Weighted clusters for the transverse-field Ising ferromagnet on the line graph of the martini lattice, J = (−1, −1, −1), h = 4

Spins 1/2 with Pauli matrices X, Y, Z sit on the infinite line graph of the martini lattice (a site on each of its bonds, with two sites joined if those bonds meet). Its 2D cell has six sites (A1 to A3, B1 to B3), and A2(1,−1) is A2 shifted by (1,−1) cells. Each cell's twelve bonds form three symmetry classes:
class 1, J₁ = −1: A1–B1, A1–B2, A2–B1, A2–B3, A3–B2, A3–B3 (making hexagons)
class 2, J₂ = −1: B1–B2, B1–B3, B2–B3 (making triangles)
class 3, J₃ = −1: A1–A2(1,−1), A1–A3(0,−1), A2–A3(−1,0) (making triangles)
H = Σ J ZᵢZⱼ − h Σ Xᵢ counts each bond once, with h = 4. Bound the ground-state energy per site, e.

Bounds are rounded outwards (lower ones down, upper ones up). Gaps and percentages come from the printed numbers.

Let z₁, z₂, z₃ be the means of ⟨ZZ⟩ over each class and x(A), x(B) those of ⟨X⟩ over each letter's sites. Then e = −z₁ − 0.5 z₂ − 0.5 z₃ − 2x(A) − 2x(B). A site's X term anticommutes with its half of its bonds, of norm 2 at an A site and 2 at a B site. Their squares add, so e ≥ −(1/2)√(4² + 2²) − (1/2)√(4² + 2²) ≥ −4.4722.

Any state bounds e from above. These repeat a unit along the given cell vectors, perhaps with commuting or disjoint gates on top, so that interval arithmetic can evaluate them on the infinite lattice.
optimized unit | repeated by | e ≤
six unentangled spins | (1,0) (0,1) | −4 + 10⁻⁶
six spins with 12 commuting gates exp(−iθSᶻSᶻ), one a bond, in local axes | (1,0) (0,1) | −4.1417
two 12-site clusters | (2,−2) (1,1) | −4.1197
one 12-site cluster joined by two 4-site gates | (1,0) (1,−2) | −4.1492

For Anderson's cluster bound, spread one cell's total couplings, −6 for z₁, −3 for z₂, −3 for z₃, −12 for x(A) and −12 for x(B), over the matching terms in a cluster, to make an operator W. Averaged over its symmetry copies, ⟨W⟩ = 6e in the ground state, so e ≥ λ/6 for its lowest eigenvalue λ. The weights can be tuned, and other terms added with weights that cancel over equivalent places, since neither changes that average. These are five of 35 clusters tried with tuned weights, each the best trade-off of bound and simplicity in its size range, except IV, picked as a weaker contrast:
I, A1 with its four neighbours and one further site: A1, B1, B2, B3, A3(0,−1), A2(1,−1)
II, A1 with its four neighbours and three further sites: A1, B1, B2, B3, A3(0,−1), A2(1,−1), A2, A3
III, B1 with its four neighbours and six further sites: B1, B2, B3, A1, A2, A3(−1,0), A3(0,−1), A1(−1,1), A2(1,−1), B2(−1,0), B3(0,−1)
IV, a triangle with four of its five neighbours and four further sites: A1, B1, B2, A3(0,−1), A2(1,−1), A2, A3, A2(1,0), A3(−1,0), A1(0,1), A1(−1,1)
V, a class-2 triangle with its three neighbours and six further sites: B1, B2, B3, A1, A2, A3, A1(0,1), A2(1,0), A3(−1,0), A3(0,−1), A1(−1,1), A2(1,−1)

The table has certified lower bounds on e, with the number of free weights in brackets. The gap is from a row's best bound to the best trial state's energy, relative to that energy's magnitude, 4.1492.
cluster | sites | bonds by class | equal weights | tuned weights | added pair terms | added three-site terms | gap | seconds
I | 6 | 2+3+3 | −4.3021 | −4.1857 (4) | −4.1800 (8) | −4.1800 (12) | 0.74% | 0.2
II | 8 | 6+3+3 | −4.2029 | −4.1638 (7) | −4.1617 (21) | −4.1617 (69) | 0.30% | 0.8
III | 11 | 6+3+6 | −4.2554 | −4.1636 (9) | −4.1570 (40) | not run | 0.19% | 3
IV | 11 | 4+1+9 | −4.2387 | −4.1865 (9) | −4.1754 (55) | not run | 0.63% | 12
V | 12 | 6+3+9 | −4.2049 | −4.1556 (2) | −4.1551 (4) | not run | 0.14% | 4
On V, tuned weights close 89% of the gap from −4.2049 and added pair terms 0.90%. The 8 sites of II beat the 11 of IV by 0.0137.

Number the sites of II from 1 to 8. Each row's terms share its weight evenly.
for | terms | equal weight | mean in a ground state of that W | tuned weight
z₁ | 1–2, 1–3 | −2 | 0.224 | −4.4
z₁ | 2–7, 3–8 | −2 | 0.214 | −1.5
z₁ | 4–7, 4–8 | −2 | 0.213 | −0.1
z₂ | 2–3 | −1 | 0.214 | −1.3
z₂ | 2–4, 3–4 | −2 | 0.213 | −1.7
z₃ | 1–5, 1–6 | −2 | 0.281 | −3.2
z₃ | 5–6 | −1 | 0.274 | 0.2
x(A) | 1 | −2.4 | 0.898 | −10.8
x(A) | 5, 6 | −4.8 | 0.936 | −0.6
x(A) | 7, 8 | −4.8 | 0.959 | −0.6
x(B) | 2, 3 | −8 | 0.932 | −10.8
x(B) | 4 | −4 | 0.934 | −1.2
Equal weights let x(A) be 0.898 on site 1 but 0.959 on the equivalent site 7. Tuning gives these two terms the weights −11 and −0.30, and both means become 0.944 in a mixture of the tuned W's lowest states. With these rounded weights, interval Cholesky factorization proves W ≥ −24.9831, so e ≥ −4.1639. The table's −4.1638 comes from a separate certificate, with the weights tuned to seven decimals.

The best lower bound is the table's entry for V with added pair terms, whose certificate isn't printed. So −4.1551 ≤ e ≤ −4.1492, which is 0.1492 to 0.1551 below the unentangled state's −4. Quantum Monte Carlo on 864 sites at temperature 1/10 gives an uncertified −4.1522 ± 0.0010.
uncertified mean | optimum of cluster V | best trial state | difference × coefficient in e
z₁ | 0.1758 | 0.1594 | 0.0164
z₂ | 0.1980 | 0.1894 | 0.0043
z₃ | 0.1730 | 0.1485 | 0.0123
x(A) | 0.9516 | 0.9587 | −0.0142
x(B) | 0.9452 | 0.9518 | −0.0132
The last column adds up to 0.0056, which differs from cluster V's gap of 0.0059 owing to rounding.

Retuning cluster III, without added terms, at other values of h gives these bounds, beside some of its uncertified means:
h | e ≥ | x(A) | x(B)
1 | −2.1259 | 0.25 | 0.25
2 | −2.5208 | 0.56 | 0.55
3 | −3.2516 | 0.87 | 0.86
5 | −5.1221 | 0.97 | 0.97
6 | −6.0977 | 0.98 | 0.98
8 | −8.0700 | 0.99 | 0.99
Used as a trial state at another h, the original ground state has energy e + (−0.5 x(A) − 0.5 x(B))(h − 4), which can't be below that row's bound. Since e ≤ −4.1492, h = 5 gives 0.5 x(A) + 0.5 x(B) ≤ (−5.1221 + 4.1492)/(−1) ≤ 0.973 and h = 3 gives 0.5 x(A) + 0.5 x(B) ≥ (−3.2516 + 4.1492)/1 ≥ 0.897.